Lehmann's bounds on two ¹A₁ levels of He₄⁶⁺ (right-angled pyramid, R = 1.25 bohr)

Two electrons move in the continuum around fixed nuclei: He(2), He(3) and He(4) are each a distance R from He(1), in three perpendicular directions, where R = 1.25. In atomic units Ĥ = h₁ + h₂ + 1/r₁₂, with h = −∇²/2 − 2/r_He(1) − 2/r_He(2) − 2/r_He(3) − 2/r_He(4). Energies omit the nuclear repulsion, 3·4/1.25 + 3·4/1.7678 ≈ 16.388. The point group is C3v, with He(1) at (0, 0, −0.54), He(2) at (1.02, 0, 0.18), He(3) at (−0.51, 0.88, 0.18) and He(4) at (−0.51, −0.88, 0.18). In the sector ¹A₁ (totally symmetric), the levels are E₀ ≤ E₁ ≤ …, with each multiplet counted once. Enclose the lowest few together.

Energy bounds are rounded outwards (lower ones and ρ down, upper ones up), and certified gaps are rounded up. The height above E₀ and its percentage come from the printed bounds.

The states of h below −1.69 are counted by the eigenvalues above 1 of its Birman–Schwinger kernel. Expanding that in 2024 Sturmians, with a bound on the rest, shows that eigenvalue number 27 is at most 0.959, so there are only 26: 9×a₁ + 8×e + a₂. Gaussian orbitals |i⟩ approximate those, and 3×a₁ + 2×e more allow for correlation. Bounds on their residuals prove h ≥ Σ eᵢ|i⟩⟨i| − 1.69(1 − P), where P projects on all 33. These are the main ones used below, with their radius about the centre of charge, their mean inverse distance from each kind of centre (which shows where they sit) and their e:

orbital | √⟨r²⟩ | ⟨1/r_He(1)⟩ | ⟨1/r_He(2)⟩ | e
1a₁ | 0.870 | 1.73 | 0.96 | −7.177
1e | 1.20 | 0.85 | 1.14 | −5.546
2a₁ | 1.15 | 1.54 | 0.91 | −5.088
3a₁ | 1.57 | 0.85 | 0.73 | −3.669
4a₁ | 1.8 | 0.64 | 0.64 | −3.091
5a₁ | 2.3 | 0.69 | 0.49 | −2.530

Without repulsion a configuration has its bare energy, the sum of its e. A state with an electron outside P is only known to lie above −7.177 − 1.69 = −8.867, a ceiling on every bound from these orbitals. Bazley's projection restores part of the repulsion: by Cauchy–Schwarz, 1/r₁₂ is at least the operator that is (Q r₁₂ Q)⁻¹ on a set Q of configurations and 0 elsewhere, so that replacement lowers every level.

Alone in Q, a configuration is lifted by 1/⟨r₁₂⟩, which is less than its true ⟨1/r₁₂⟩, while the others stay at their bare energies. The lowest few are:

sector | configuration | bare | ⟨r₁₂⟩ | bare + 1/⟨r₁₂⟩ | ⟨1/r₁₂⟩
¹A₁ | (1a₁)² | −7.177 − 7.177 = −14.354 | 1.102 | −13.45 | 1.19
¹A₁ | 1a₁ 2a₁ | −7.177 − 5.088 = −12.265 | 1.167 | −11.41 | 1.22
¹A₁ | (1e)² | −5.546 − 5.546 = −11.092 | 1.325 | −10.34 | 1.14
¹A₁ | 1a₁ 3a₁ | −7.177 − 3.669 = −10.846 | 1.593 | −10.22 | 0.870
¹A₁ | 1a₁ 4a₁ | −7.177 − 3.091 = −10.268 | 1.920 | −9.75 | 0.660
¹A₁ | (2a₁)² | −5.088 − 5.088 = −10.176 | 1.490 | −9.50 | 0.920
¹A₁ | 1a₁ 5a₁ | −7.177 − 2.530 = −9.707 | 2.298 | −9.27 | 0.586

That projection supplies a ρ ≤ Eₙ. Take the lowest n Ritz functions ψ of K correlated Gaussians, with upper bounds λ and residuals r = (Ĥ − λ)ψ. If their matrix of (Ĥ − x)(Ĥ − ρ) has k negative eigenvalues, then at least k levels lie between x and ρ, so Eₙ₋ₖ > x. That is Lehmann's bound. Even with half its kinetic energy, h is certified to stay above −9.5. So with T the electrons' kinetic energy and any s > 0, Ĥ + c ≥ (T + s)/2 for c = 19 + s/2. Dividing the product by Ĥ + c gives a weighted bound, in which (ρ + c)μ takes the place of ‖r‖² when x is near λ, for a certified μ ≥ 2⟨r|(T + s)⁻¹|r⟩. For comparison, "one by one" estimates the gap from applying that to single functions from the top down, each taking as its ρ the better of the result for the level above and Bazley's bound on it.

¹A₁ has 12·13/2 (a₁⊗a₁) + 10·11/2 (e⊗e) + 1·2/2 (a₂⊗a₂) = 134 configurations. With Q made from the lowest orbitals:

orbitals | size of Q | E₀ ≥ | E₁ ≥ | E₂ ≥
1 | 1 | −13.447 | −12.265 | −11.092
3 | 2 | −13.418 | −12.265 | −10.846
4 | 4 | −13.388 | −11.349 | −10.846
5 | 7 | −13.366 | −11.343 | −10.289
8 | 13 | −13.359 | −11.336 | −10.275
13 | 25 | −13.350 | −11.302 | −10.255
18 | 44 | −13.344 | −11.298 | −10.243
26 | 82 | −13.342 | −11.292 | −10.240
29 | 101 | −13.334 | −11.281 | −10.227
33 | 134 | −13.315 | −11.250 | −10.219

Take n = 2, ρ = −10.219, s = 5 and c = 21.5. In brackets is each Ritz value's gap to its weighted lower bound, with both rounded outwards:

K | λ₀ | λ₁ | seconds
8 | −13.207 (0.381) | −11.095 (1.270) | 0.6
16 | −13.247 (0.119) | −11.138 (0.516) | 1.5
32 | −13.259 (0.023) | −11.158 (0.111) | 4.3
64 | −13.2613 (0.0036) | −11.162 (0.017) | 13
128 | −13.26164 (0.00050) | −11.1626 (0.0025) | 48
256 | −13.261689 (0.000060) | −11.16273 (0.00033) | 200

At K = 256, the certified gaps compare with the estimates from the matrix's diagonal alone:

level | ‖r‖²/(ρ − λ) | unweighted gap | μ(ρ + c)/(ρ − λ) | weighted gap | one by one
E₀ | 0.203/3.042689 ≈ 0.067 | 0.068 | 1.60×10⁻⁵·11.281/3.042689 ≈ 5.9×10⁻⁵ | 0.000060 | 7.9×10⁻⁵
E₁ | 0.213/0.94373 ≈ 0.23 | 0.23 | 2.68×10⁻⁵·11.281/0.94373 ≈ 0.00032 | 0.00033 | 0.00032

level | leading configurations (uncertified) | best enclosure | height above E₀
E₀ | (1a₁)² 97% | [−13.261749, −13.261689] | —
E₁ | 1a₁ 2a₁ 92% | [−11.16306, −11.16273] | [2.098629, 2.099019] (±0.0093%)